Orientation of bromoacetylene in 80 kV/cm and 20 GW/cm²

Treat bromoacetylene (SMILES C#CBr) as a rigid linear rotor with B = 3.999 GHz. A static field of 80 kV/cm acts on its dipole of 0.2 D, and a nonresonant laser of 20 GW/cm², polarized along that field, acts on its polarizability anisotropy of 5 Å³ (B3LYP/def2-TZVPPD). The coupling is 0.5034 GHz per D·kV/cm and 0.3163 GHz per Å³·GW/cm². In units of B, rounded, with constants dropped and nuclear spin ignored,

H = J² − 2.01 cos θ − 7.91 cos²θ,

where θ is the angle between axis and field. The angular momentum J has projection M = 1 on the field. Bound the lowest energy E in this sector, and its ⟨cos θ⟩. All claims are about this model, not about experiment.

Bounds, including derived ones and the tabulated min U and max U, are rounded outwards (lower ones down, upper ones up). Slacks come from the printed numbers.

Put c = cos θ and write the state's θ dependence as (1 − c²)^(1/2)f(c). Then H takes f to −(1 − c²)f″ + 4cf′ + (2 − 2.01c − 7.91c²)f. Dropping the derivatives gives E ≥ −7.92, from c = 1. The field-free state f = 1 has ⟨c⟩ = 0 and ⟨c²⟩ = 0.2, so E ≤ 0.4180.

For f = exp(∫W dc) the local energy is

U = 2 − 2.01c − 7.91c² + 4cW − (1 − c²)(W′ + W²),

and Barta's inequalities put E between its least and greatest values on [−1, 1]. The least is concave in W, so finding a good polynomial W is a convex problem.

W = 0.5 gives U = 1.75 − 0.01c − 7.66c², with minima −5.90 at c = −1 and −5.92 at c = 1.

W = 0.68 + 1.46c gives U = 0.0776 − 1.2756c − 2.2792c² + 1.9856c³ + 2.1316c⁴, with minima −0.780 at c = −1 and −0.803 at c = 0.6.

W = 0.8536 + 1.592c − 0.574c² gives U ≈ −0.32063 − 0.16546c − 0.7759c² + 1.10148c³ + 1.22506c⁴ − 1.82762c⁵ + 0.32948c⁶, with minima −0.4347 at c = −0.54, −0.4351 at c = 0.51 and −0.4336 at c = 1.

In the table, Ritz's upper bound uses a polynomial f of one degree more than W. Degree 25 gives E ≤ −0.38664555, which is 0.805 below the field-free state's energy. Slack is the distance from min U up to that bound, relative to 0.805. The moments are those of the dual optimum, an uncertified distribution on the lowest points of U.

degree of W | min U | slack | max U | Ritz | ⟨c⟩ | ⟨c²⟩ | time
0 | −6.0 | 697% | 1.8 | 0.10 | 0.000 | 1.000 | 20 ms
1 | −0.81 | 53% | 0.7 | −0.330 | 0.454 | 0.417 | 40 ms
2 | −0.436 | 6.1% | 1.4 | −0.3774 | 0.368 | 0.361 | 60 ms
3 | −0.435 | 6.0% | 1.6 | −0.38619 | 0.360 | 0.360 | 80 ms
5 | −0.3918 | 0.64% | −0.287 | −0.38664475 | 0.390 | 0.348 | 100 ms
7 | −0.38686 | 0.027% | −0.334 | −0.38664555 | 0.397 | 0.346 | 200 ms
10 | −0.386673 | 0.0034% | −0.3851 | −0.38664555 | 0.397 | 0.346 | 300 ms

The state of degree 25 has ⟨c⟩ = 0.397 and ⟨c²⟩ = 0.346. Altogether −0.386673 ≤ E ≤ −0.38664555, or about −1.546 GHz for bromoacetylene. Ritz's bound is at least as close as Barta's in every row. The constant W = 2.01/4 would make U flat, and the bound exact, if the cos²θ coupling were W² ≈ 0.253 in place of 7.91.

E is concave in the coupling x = 2.01 of cos θ, with slope −⟨cos θ⟩. Lower bounds on either side (each from its own W), with the Ritz bound at x (rounded up), therefore enclose the slope. W of degree 0 gives E ≥ −6 at x = −7.99 and E ≥ −7 at 12.01, so (−6)/10 ≤ ⟨cos θ⟩ ≤ (7)/10, or −0.6 ≤ ⟨cos θ⟩ ≤ 0.7. W of degree 1 gives E ≥ −0.4 at x = −0.99 and E ≥ −2.3 at 5.01, so (−0.4 + 0.3)/3 ≤ ⟨cos θ⟩ ≤ (−0.3 + 2.3)/3, or −0.04 ≤ ⟨cos θ⟩ ≤ 0.67. W of degree 10 gives E ≥ −0.37482 at x = 1.98 and E ≥ −0.39864 at 2.04, so (−0.37482 + 0.38664)/0.03 ≤ ⟨cos θ⟩ ≤ (−0.38664 + 0.39864)/0.03, or 0.3940 ≤ ⟨cos θ⟩ ≤ 0.4000. The mean dipole of bromoacetylene along the field is between 0.0788 and 0.0800 D.

Gaps and ratios use the printed bounds unless stated. Intermediate decimals and uncertified values are each rounded from full precision. The final lower bound is the table's at degree 10.